A Delsarte–Yudin test of the axes through an eigenspace embedding of the Johnson graph J(11, 4) as a ground state of 1/r⁴ on ℝP¹⁰⁹

N = 330 undirected axes in ℝ¹¹⁰ act as classical particles. Two at an angle θ have the distance r = sin θ. The energy E sums 1/r⁴ over all 54285 pairs, and E₀ is its minimum. The candidate is the axes through the vertices of the Johnson graph J(11, 4), which is distance-regular with intersection array {28, 18, 10, 4; 1, 4, 9, 16}, projected on the eigenspace 1 of its adjacency matrix and normalized.

Bounds are rounded outwards (lower ones down, upper ones up). Unlike other decimals, differences from a bound (also as percentages) use its printed value, and shares of the slack are rounded so that they add up.

A vertex has 28, 126, 140, 35 others at graph distances 1, 2, 3, 4. The eigenvalue equation for the inner products t_i at distance i reads 28t₁ = 1, 1 + 9t₁ + 18t₂ = t₁, 4t₁ + 14t₂ + 10t₃ = t₂, 9t₂ + 15t₃ + 4t₄ = t₃, so they are 1/28, −1/14, 11/140, −4/35. Their squares sum to 3 over all vertices, which confirms the dimension 330/3 = 110. For axes these inner products are squared.

With t = cos²θ, a pair has f(t) = 1/(1 − t)². The zonal polynomials of ℝP¹⁰⁹ are P₁ = (110t − 1)/109, P₂ = (4256t² − 224t + 1)/4033, P₃ = (520144t³ − 66120t² + 1710t − 5)/455729, … Decimals are calculated from unrounded values, and then rounded.
t | partners n | f | P₁ | P₂ | P₃
1/784 | 28 | 614656/613089 | −337/42728 | 1979/11066552 | −6.4191×10⁻⁶
1/196 | 126 | 38416/38025 | −43/10682 | −11/1383319 | 4.5475×10⁻⁶
121/19600 | 140 | 1.01246222 | −629/213640 | −5.4712×10⁻⁵ | 6.9319×10⁻⁶
16/1225 | 35 | 1.0266433 | 107/26705 | −0.00029746 | 1.5829×10⁻⁵
So E/N = ½ Σ n f = 166.522207. The candidate's structure factors S_k = 1 + Σ n P_k are S₁ = 0, S₂ = 974187/988085, S₃ = 1.0019, so it's a 1-design. Any configuration's S_k are sums of squares, and for h = Σ c_k P_k,
2E/N = 330c₀ − h(1) + Σ n (f − h) + Σ_(k≥1) c_k S_k.
A bound needs h ≤ f and c₁, c₂, … ≥ 0.

Interpolating f at its own 1/784, 1/784, 1/196, 1/196, 121/19600, 121/19600, 16/1225, 16/1225 gives Newton coefficients 614656/613089, 2.00767263, 3.03083328, 4.0644351, 5.11517007, 6.17880217, 7.31338273, 8.47691139, and h = 1.01895861 + 2.15327067 P₁ + 3.40716569 P₂ + 4.7831235 P₃ + 6.25212505 P₄ + 7.51902569 P₅ + 7.33104334 P₆ + 4.00218799 P₇. It proves E₀/N ≥ 149.89, and misses the candidate by (c₂S₂ + c₃S₃ + c₄S₄ + c₅S₅ + c₆S₆ + c₇S₇)/2 ≈ 16.6.

With S₁ = 0 the 329 partners have the mean t = 2/329, so Jensen's inequality suggests a tangent nearby. At t = 1/165, f = 27225/26896 and f′ = 2.0368089, so the tangent is h = 1.01840445 + 2.01829246 P₁. The slack f − h = (27225/2205472)(t − 1/165)²(247 − 165t)/(1 − t)² is nonnegative on [0, 1). Hence E₀/N ≥ (330c₀ − h(1))/2 ≈ (330 × 1.01840445 − 81675/26896)/2, and
166.51838 ≤ E₀/N ≤ 166.52221.

These bounds differ by 0.00383, which is 0.35% of the 1.10 saved over random positions. Of the slack, 25.6% comes from t = 1/784, 4.6% from t = 1/196, 0.1% from t = 121/19600 and 69.7% from t = 16/1225.